Building Bazley's bound for ¹Σ⁺, ³Σ⁺ and ³Π in NeH⁹⁺ at R = 0.6 bohr

Two electrons move in the continuum around fixed nuclei: Ne and H are a distance R apart, where R = 0.6. In atomic units Ĥ = h₁ + h₂ + 1/r₁₂, with h = −∇²/2 − 10/r_Ne − 1/r_H. Energies omit the nuclear repulsion, 10/0.6 ≈ 16.667. The point group is C∞v, of whose rotations about the z axis only multiples of 45° are used to sort the states. In each of the sectors ¹Σ⁺ (totally symmetric), ³Σ⁺ and ³Π (transforming like x), the levels are E₀ ≤ E₁ ≤ …, with each multiplet counted once. Which configurations carry the lower bound on E₀?

Bounds are rounded outwards (lower ones down, upper ones up). Gaps and percentages come from the printed numbers.

The states of h below −5.4 are counted by the eigenvalues above 1 of its Birman–Schwinger kernel. Expanding that in 1300 Sturmians, with a bound on the rest, shows that eigenvalue number 15 is at most 0.858, so there are only 14: 6×σ + 3×π + δ. Gaussian orbitals |i⟩ approximate those, and 5×σ + 3×π + δ more, marked °, allow for correlation. Bounds on their residuals prove h ≥ Σ eᵢ|i⟩⟨i| − 5.4(1 − P), where P projects on all 27. These are the main ones used below, with their radius about the centre of charge, their mean inverse distance from each kind of centre (which shows where they sit) and their e:

orbital | √⟨r²⟩ | ⟨1/r_Ne⟩ | ⟨1/r_H⟩ | e
1σ | 0.181 | 10.00 | 1.67 | −51.672
2σ | 0.543 | 2.52 | 2.62 | −14.967
1π | 0.537 | 2.54 | 1.45 | −13.929
3σ | 0.631 | 2.54 | 1.08 | −13.575
4σ | 1.0 | 1.32 | 1.72 | −7.118
2π | 1.1 | 1.21 | 1.24 | −6.736
5σ | 1.2 | 1.16 | 1.15 | −6.648
3π | 1.3 | 1.16 | 0.82 | −6.360
6σ | 1.4 | 1.15 | 0.67 | −6.216
7σ° | 1.0 | 1.96 | 1.60 | −2.090
4π° | 1.0 | 2.04 | 1.16 | −1.838
8σ° | 0.98 | 2.45 | 1.17 | −1.220
2δ° | 0.56 | 3.10 | 1.45 | 1.441
10σ° | 0.34 | 7.36 | 2.10 | 23.318
6π° | 0.31 | 7.37 | 1.61 | 29.150
11σ° | 0.28 | 16.59 | 1.62 | 42.174

Without repulsion a configuration has its bare energy, the sum of its e. A state with an electron outside P is only known to lie above −51.672 − 5.4 = −57.072, a ceiling on every bound from these orbitals. Bazley's projection restores part of the repulsion: by Cauchy–Schwarz, 1/r₁₂ is at least the operator that is (Q r₁₂ Q)⁻¹ on a set Q of configurations and 0 elsewhere, so that replacement lowers every level. A bound is set either by an eigenvalue of the matrix inside Q or by something left outside. Q starts from the lowest configuration. Each later step adds the lowest one outside if that holds the bound down, and otherwise the one that gains most at that step. The first few give a certificate: with their bare energies D on a diagonal and a rounded matrix M ≥ Q r₁₂ Q, completing squares in D + M⁻¹ − x leaves as many negative ones as there are eigenvalues below x. That is done with the exact M⁻¹ and shown rounded, without terms under 0.0005, and rounding M and x can leave it a little below the table's row for the same configurations. The conclusions use each table's last row, and not these short certificates.

¹Σ⁺ has 11·12/2 (σ⊗σ) + 6·7/2 (π⊗π) + 2·3/2 (δ⊗δ) = 90 configurations. From above, 64 correlated Gaussians give −97.2445, which leaves 6.0995 to recover from bare (1σ)².

added to Q | its bare energy | bound set by | E₀ ≥ | recovered
(1σ)² | −51.672 − 51.672 = −103.344 | Q's matrix | −98.773 | 74.9%
1σ 11σ° | −51.672 + 42.174 = −9.498 | Q's matrix | −98.653 | 76.9%
1σ 3σ | −51.672 − 13.575 = −65.247 | Q's matrix | −98.526 | 79.0%
1σ 8σ° | −51.672 − 1.220 = −52.892 | Q's matrix | −98.417 | 80.8%
1σ 6σ | −51.672 − 6.216 = −57.888 | Q's matrix | −98.302 | 82.7%
1σ 2σ | −51.672 − 14.967 = −66.639 | Q's matrix | −98.236 | 83.7%
(6π°)² | 29.150 + 29.150 = 58.300 | Q's matrix | −98.189 | 84.5%
all 90 |  | Q's matrix | −97.684 | 92.8%

For the first three, with x = −98.552:

rows of M | rows of M⁻¹, to four decimals | diagonal of D + M⁻¹ − x
0.220  −0.038  −0.052 | 4.8077  0.8390  0.4963 | 0.0157
−0.038  0.242  −0.041 | 0.8390  4.3294  0.3859 | 93.3834
−0.052  −0.041  0.573 | 0.4963  0.3859  1.8179 | 35.1229

The quadratic form is about 93.383(v₂ + 0.009v₁ + 0.004v₃)² + 35.121(v₃ + 0.014v₁)² + 0.0012v₁². Outside Q nothing is below 1σ 2σ at −66.639, so E₀ ≥ −98.552, against the table's −98.526.

³Σ⁺ has 11·10/2 (σ⊗σ) + 6·5/2 (π⊗π) + 2·1/2 (δ⊗δ) = 71 configurations. From above, 256 correlated Gaussians give −64.5726, which leaves 2.0664 to recover from bare 1σ 2σ.

added to Q | its bare energy | bound set by | E₀ ≥ | recovered
1σ 2σ | −51.672 − 14.967 = −66.639 | 1σ 3σ | −65.247 | 67.4%
1σ 3σ | −51.672 − 13.575 = −65.247 | Q's matrix | −64.856 | 86.3%
1σ 5σ | −51.672 − 6.648 = −58.320 | Q's matrix | −64.815 | 88.3%
1σ 7σ° | −51.672 − 2.090 = −53.762 | Q's matrix | −64.758 | 91.0%
1σ 4σ | −51.672 − 7.118 = −58.790 | Q's matrix | −64.718 | 93.0%
1σ 10σ° | −51.672 + 23.318 = −28.354 | Q's matrix | −64.696 | 94.0%
1σ 8σ° | −51.672 − 1.220 = −52.892 | Q's matrix | −64.683 | 94.7%
all 71 |  | Q's matrix | −64.594 | 99.0%

For the first three, with x = −64.819:

rows of M | rows of M⁻¹, to four decimals | diagonal of D + M⁻¹ − x
0.561  −0.039  −0.129 | 1.8360  0.1101  0.1991 | 0.0160
−0.039  0.589  0.034 | 0.1101  1.7072  −0.0374 | 1.2792
−0.129  0.034  1.171 | 0.1991  −0.0374  0.8770 | 7.3760

The quadratic form is about 7.376(v₃ + 0.027v₁ − 0.005v₂)² + 1.279(v₂ + 0.087v₁)² + 0.0009v₁². Outside Q nothing is below 1σ 4σ at −58.790, so E₀ ≥ −64.819, against the table's −64.815.

³Π has 11·6 (σ⊗π) + 6·2 (π⊗δ) = 78 configurations. From above, 128 correlated Gaussians give −63.3799, which leaves 2.2211 to recover from bare 1σ 1π.

added to Q | its bare energy | bound set by | E₀ ≥ | recovered
1σ 1π | −51.672 − 13.929 = −65.601 | Q's matrix | −63.712 | 85.0%
1σ 3π | −51.672 − 6.360 = −58.032 | Q's matrix | −63.654 | 87.7%
1σ 4π° | −51.672 − 1.838 = −53.510 | Q's matrix | −63.566 | 91.6%
1σ 2π | −51.672 − 6.736 = −58.408 | Q's matrix | −63.543 | 92.7%
1σ 6π° | −51.672 + 29.150 = −22.522 | Q's matrix | −63.517 | 93.8%
1π 3σ | −13.929 − 13.575 = −27.504 | Q's matrix | −63.507 | 94.3%
2δ° 6π° | 1.441 + 29.150 = 30.591 | Q's matrix | −63.501 | 94.5%
all 78 |  | Q's matrix | −63.404 | 98.9%

For the first three, with x = −63.574:

rows of M | rows of M⁻¹, to four decimals | diagonal of D + M⁻¹ − x
0.531  −0.147  −0.103 | 2.0603  0.3654  0.3911 | 0.0333
−0.147  1.182  −0.330 | 0.3654  1.0135  0.4373 | 6.5555
−0.103  −0.330  0.851 | 0.3911  0.4373  1.3920 | 11.4560

The quadratic form is about 11.456(v₃ + 0.034v₁ + 0.038v₂)² + 6.539(v₂ + 0.054v₁)² + 0.0011v₁². Outside Q nothing is below 1σ 2π at −58.408, so E₀ ≥ −63.574, against the table's −63.566.

Taking out of the full Q every configuration with an orbital of one symmetry lowers the bounds by:

orbitals | ¹Σ⁺ | ³Σ⁺ | ³Π
σ | 5.660 (to bare (1σ)²) | 2.045 (to bare 1σ 2σ) | 2.197 (to bare 1σ 1π)
π | 0.202 | 0.026 | 2.197 (to bare 1σ 1π)
δ | 0.003 | under 0.001 | 0.026

The full bounds took 5.6 s. In the vector that attains each (uncertified), the slack comes from the projected repulsion and from replacing h by e. Those two parts reach from the unrounded bound up to that vector's own true energy, and so need not add up to the gap to the Gaussians' upper bound. That gap is also given relative to the ionization energy (the ion's ground energy, from a separate trial function, less this level's upper bound: −51.668 + 97.244 = 45.576 for ¹Σ⁺, −51.668 + 64.572 = 12.904 for ³Σ⁺, −51.668 + 63.379 = 11.711 for ³Π).

sector | leading weights | true − projected repulsion | ⟨h₁ + h₂⟩ − bare | gap
¹Σ⁺ | (1σ)² 0.998, 1σ 3σ 0.00059, 1σ 2σ 0.00034 | 6.0046 − 5.5636 = 0.4410 | 0.0143 | 0.4395 (0.96%)
³Σ⁺ | 1σ 2σ 0.981, 1σ 3σ 0.014, 1σ 5σ 0.0020 | 1.9897 − 1.9743 = 0.0154 | 0.0121 | 0.0214 (0.17%)
³Π | 1σ 1π 0.992, 1σ 3π 0.0041, 1σ 4π° 0.0018 | 2.1473 − 2.1287 = 0.0186 | 0.0136 | 0.0241 (0.21%)